Quantum bond vibrations in a C₁₆H₁₄ skeleton with one five-membered ring and one seven-membered ring

In a Su–Schrieffer–Heeger model without Coulomb terms, 16 π electrons in all, each of spin ½, move on 16 carbon atoms, bonded along 1–2–3–4–5–6–7–8–9–10–11–12–13–14–10, 5–11, 12–15–16. The one-electron matrix h has −t on each of the 17 bonds, and each t is the coordinate of its own untruncated oscillator, with the potential (t − 1)²/κ and the quantum ω. In units of an unstrained bond's hopping, κ = 0.4 and ω = 0.2. Enclose the ground energy E, counted from the free oscillators' zero-point energy.

Bounds are rounded outwards (lower ones down, upper ones up), and both terms of a bond's energy are rounded so as to lower it. The tables' gaps come from the printed numbers.

At t = 1, det(x + h) = x¹⁶ − 17x¹⁴ + 114x¹² − 2x¹¹ − 388x¹⁰ + 16x⁹ + 715x⁸ − 44x⁷ − 704x⁶ + 50x⁵ + 344x⁴ − 24x³ − 71x² + 4x + 4. The occupied Hückel levels are −2.430, −1.857, −1.687, −1.428, −1.234, −0.838, −0.587, −0.344, which before rounding give −20.806. A Lewis structure that doubles 1–2, 3–4, 5–11, 6–7, 8–9, 10–14, 12–13, 15–16, at t = 1.4, gives E ≤ −8·2.4 = −19.2.

At any geometry the electrons' energy is at least −tr|X|, with X = h − μ, and tr|X| ≤ tr(A + XA⁻¹X)/2 for every matrix A > 0. That is quadratic in the t's, so H lies above a set of softened harmonic oscillators. For μ = 0 and a diagonal A, each atom adds −A/2. A bond gains −ct², with c the mean of 1/A on its two atoms, and its ground energy is −c/(1 − κc) + (ω/2)(√(1 − κc) − 1).
A = 1.9, as in McClelland's bound, gives E ≥ −16·0.95 − 17(0.6667 + 0.0112) = −26.7243. Better, take A = 1.4 on the two atoms with one bond, 1.8 on the ten atoms with two bonds and 2.2 on the four atoms with three bonds:
two bonds of type 1–2: c = 40/63, 1 − κc = 47/63, energy −0.8511 − 0.0137
six bonds of type 2–2: c = 5/9, 1 − κc = 7/9, energy −0.7143 − 0.0119
six bonds of type 2–3: c = 50/99, 1 − κc = 79/99, energy −0.633 − 0.0107
three bonds of type 3–3: c = 5/11, 1 − κc = 9/11, energy −0.5556 − 0.0096
So E ≥ −(2·1.4 + 10·1.8 + 4·2.2)/2 − 2·0.8648 − 6·0.7262 − 6·0.6437 − 3·0.5652 = −26.4446.

From above, relaxing the bonds to t = 1 + κp, with p the bond order, moves the levels to −2.97, −2.31, −2.12, −1.79, −1.56, −1.07, −0.81, −0.47, at an elastic cost of 2.695. From the unrounded levels, that determinant gives E ≤ −23.485, and mixing in states with one phonon and one electron–hole pair gives E ≤ −23.555 (20 ms). The unrounded levels' HOMO–LUMO gap goes from 0.598 to 0.820. The tables give upper minus lower bound relative to the upper bound's gain over Hückel, here 2.749. The choice A = |X|, with μ at the Fermi level, makes the inequality exact at one geometry. At the relaxed one its diagonal is 1.22, 1.73, 1.59, 1.60, 1.90, 1.58, 1.63, 1.63, 1.58, 1.90, 1.83, 1.87, 1.60, 1.58, 1.70, 1.24. The first two rows are worked above, and each later bound is a separate certificate with a full matrix A.
A | E ≥ | gap
a number | −26.7243 | 115%
by number of bonds | −26.4446 | 105%
|X| with every t ≈ 1.24 | −23.916 | 13%
|X| at the relaxed geometry | −23.816 | 9.5%
optimized (20 ms) | −23.805 | 9.1%

At the relaxed geometry the comparison potential touches the true one and is convex, so for classical nuclei that geometry is the global minimum (to 10⁻⁶ in energy). The optimized A leaves frequencies of 0.74 to 0.90 times ω. Against the determinant it loses 0.320, 3.0% of that in the potential's minimum and 97.0% in zero-point energy, while the phonon admixture gains 0.070. Uncertified:
bonds | Hückel p | relaxed t | mean t in the lower bound
1–2 | 0.87 | 1.36 | 1.35
2–3 | 0.49 | 1.17 | 1.18
3–4 | 0.78 | 1.33 | 1.32
4–5 | 0.48 | 1.18 | 1.18
5–6 | 0.58 | 1.23 | 1.23
5–11 | 0.52 | 1.22 | 1.21
6–7 | 0.67 | 1.27 | 1.27
7–8 | 0.62 | 1.24 | 1.24
8–9 | 0.68 | 1.27 | 1.27
9–10, 10–14 | 0.57 | 1.23 | 1.22
10–11 | 0.44 | 1.17 | 1.17
11–12 | 0.55 | 1.23 | 1.22
12–13 | 0.58 | 1.24 | 1.23
12–15 | 0.44 | 1.16 | 1.16
13–14 | 0.69 | 1.27 | 1.27
15–16 | 0.89 | 1.36 | 1.36

one change | range of relaxed t | E ≥, relaxed A | E ≥, optimized A | E ≤ | gap
ω = 0.03 | as above | −23.536 | −23.536 | −23.497 | 1.4%
ω = 0.3 | as above | −23.981 | −23.958 | −23.585 | 13%
ω = 0.5 | as above | −24.311 | −24.252 | −23.637 | 22%
ω = 1 | as above | −25.136 | −24.942 | −23.739 | 41%
κ = 0.1 | 1.04 to 1.09 | −21.565 | −21.564 | −21.493 | 10%
κ = 0.2 | 1.08 to 1.18 | −22.319 | −22.316 | −22.181 | 9.8%
κ = 0.3 | 1.12 to 1.27 | −23.069 | −23.062 | −22.868 | 9.4%
κ = 1.2 | 1.39 to 2.13 | −29.772 | −29.689 | −29.078 | 7.4%
κ = 1.5 | 1.46 to 2.42 | unstable | −31.892 | −31.163 | 7.0%